When does a Dirac level dive? Critical couplings of the softened Coulomb field 1/(1 + √(r² + 1))

In the continuum in three dimensions (ħ = c = 1, unit mass), the radial Dirac equations are G′ + κG/r = (1 + E − V)F and F′ − κF/r = (1 − E + V)G. Here V = −ζf, with f = 1/(1 + √(r² + 1)). For κ = −1, 1 and −2, bound the ζ at which the lowest level reaches the lower continuum, E = −1. Errors are relative to that ζ.

Bounds are rounded outwards (lower ones down, upper ones up). Errors come from the printed numbers.

At E = −1, eliminating F leaves the form ∫[(G′ + κG/r)²/(ζf) + (2 − ζf)G²] dr, which is positive until the level dives. Completing the square with any y(r) gives ζ ≥ inf L, where L = (2 + y′ − 2κy/r)/((1 + y²)f). Setting the form to zero for a trial G, with averages in G², gives ζ ≤ (1 + √(1 + PK))/P, with P = ⟨f⟩ and K = ⟨(G′/G + κ/r)²/f⟩. From a simple start, and with coefficients from convex optimization, each step adds the term that does best and can be rounded and proved in interval arithmetic, with near ties going to the shorter formula. A few of the others, picked by rank, are compared with it, using unrounded and uncertified optima. The tables give L at a few radii, the lower bound's error, and the time to round and prove it. Errors are measured from the middle of a validated node count's interval.

Take κ = −1.
1. With y = 0.4, L = (2 + 0.8/r)/(1.16f) ≥ 5.82, tightest at r ≈ 0.99.
2. Adding 1/(5 + r) removes 98% of the error. That gain would be 99% as large with ln(1 + 0.5r) and 53% with r e^(−0.5r). With y = 2.336 − 11.68/(5 + r), y′ + 2y/r = 4.672/r − 11.68(10 + r)/(r(5 + r)²) and L ≥ 6.503, tightest at r ≈ 1.2.
3. Adding r/(0.25 + r²) removes 78% of the error. That gain would be 87% as large with r e^(−2r) and 49% with e^(−2r). With y = 2.33 − 11.607/(5 + r) − 0.014r/(0.25 + r²), y′ + 2y/r = 4.66/r − 11.607(10 + r)/(r(5 + r)²) − 0.056(3 + 4r²)/(1 + 4r²)² and L ≥ 6.5151, tightest at r ≈ 0.69.
4. Adding r/(4 + r²) removes 56% of the error. That gain would be 99% as large with r/√(25 + r²) and 89% with e^(−0.5r). With y = 2.32 − 11.6/(5 + r) − 0.0093r/(0.25 + r²) + 0.024r/(4 + r²), y′ + 2y/r = 4.64/r − 11.6(10 + r)/(r(5 + r)²) − 0.0372(3 + 4r²)/(1 + 4r²)² + 0.024(12 + r²)/(4 + r²)² and L ≥ 6.517, tightest at r ≈ 0.90 and 2.1.
A node count gives 6.51848 < ζ < 6.51849.
step | L(0.2) | L(0.63) | L(1.1) | L(1.9) | L(3) | error | time
1 | 10.45 | 6.15 | 5.85 | 6.57 | 8.13 | 11% | 10 ms
2 | 6.673 | 6.532 | 6.504 | 6.505 | 6.515 | 0.24% | 90 ms
3 | 6.5669 | 6.5152 | 6.5169 | 6.5173 | 6.5229 | 0.052% | 0.2 s
4 | 6.5217 | 6.5180 | 6.5175 | 6.5174 | 6.5299 | 0.023% | 0.2 s
G = r e^(−1.1r) has P ≈ 0.380293 and K = ⟨1.1²/f⟩ ≈ 3.32686, so ζ ≤ 6.588 (1.1%). G = r^(3/2) e^(−1.6r) has P ≈ 0.389584 and K = ⟨(0.5/r − 1.6)²/f⟩ ≈ 3.59081, so ζ ≤ 6.543 (0.38%).

Take κ = 1.
1. With y = −0.4, L = (2 + 0.8/r)/(1.16f) ≥ 5.82, tightest at r ≈ 0.99.
2. Adding 1/√r removes 96% of the error. That gain would be 97% as large with 1/(0.5 + r). With y = 1.4 − 1.952/√r, y′ − 2y/r = −2.8/r + 4.88/r^(3/2) and L ≥ 7.517, tightest at r ≈ 0.69 and 1.9.
3. Adding r e^(−0.5r) removes 53% of the error. That gain would be 88% as large with r/(4 + r²). With y = 1.76 − 2.12/√r − 0.304r e^(−0.5r), y′ − 2y/r = −3.52/r + 5.3/r^(3/2) + 0.152(2 + r)e^(−0.5r) and L ≥ 7.552, tightest at r ≈ 0.85 and 2.1.
A node count gives 7.58301 < ζ < 7.58302.
step | L(0.3) | L(0.74) | L(1.3) | L(2.1) | L(3) | error | time
1 | 8.22 | 5.96 | 5.95 | 6.83 | 8.13 | 23% | 9 ms
2 | 8.045 | 7.520 | 7.551 | 7.530 | 7.770 | 0.87% | 0.1 s
3 | 8.054 | 7.556 | 7.557 | 7.554 | 7.557 | 0.41% | 0.1 s
G = r² e^(−1.4r) has P ≈ 0.339102 and K = ⟨(3/r − 1.4)²/f⟩ ≈ 4.45548, so ζ ≤ 7.622 (0.51%). G = r^(5/2) e^(−1.8r) has P ≈ 0.347904 and K = ⟨(3.5/r − 1.8)²/f⟩ ≈ 4.84549, so ζ ≤ 7.5850 (0.026%).

Take κ = −2.
1. With y = 0.5, L = (2 + 2/r)/(1.25f) ≥ 7.46, tightest at r ≈ 1.4.
2. Adding r/(5 + r) removes 99% of the error. That gain would be 97% as large with r/(25 + r²). The constant drops out. With y = 2.2317r/(5 + r), y′ + 4y/r = 2.2317(25 + 4r)/(5 + r)² and L ≥ 8.0535, tightest at r ≈ 1.1 and 2.8.
A node count gives 8.05988 < ζ < 8.05989.
step | L(0.5) | L(0.98) | L(1.5) | L(2.3) | L(4) | error | time
1 | 10.17 | 7.76 | 7.47 | 8.05 | 10.25 | 7.4% | 10 ms
2 | 8.1208 | 8.0547 | 8.0578 | 8.0569 | 8.0822 | 0.079% | 50 ms
G = r² e^(−1.5r) has P ≈ 0.349263 and K = ⟨1.5²/f⟩ ≈ 6.70658, so ζ ≤ 8.098 (0.47%). G = r^(5/2) e^(−1.8r) has P ≈ 0.347904 and K = ⟨(0.5/r − 1.8)²/f⟩ ≈ 6.48753, so ζ ≤ 8.0618 (0.024%).

The local and trial bounds alone prove that κ = −1 dives before κ = 1, and prove that κ = 1 dives before κ = −2.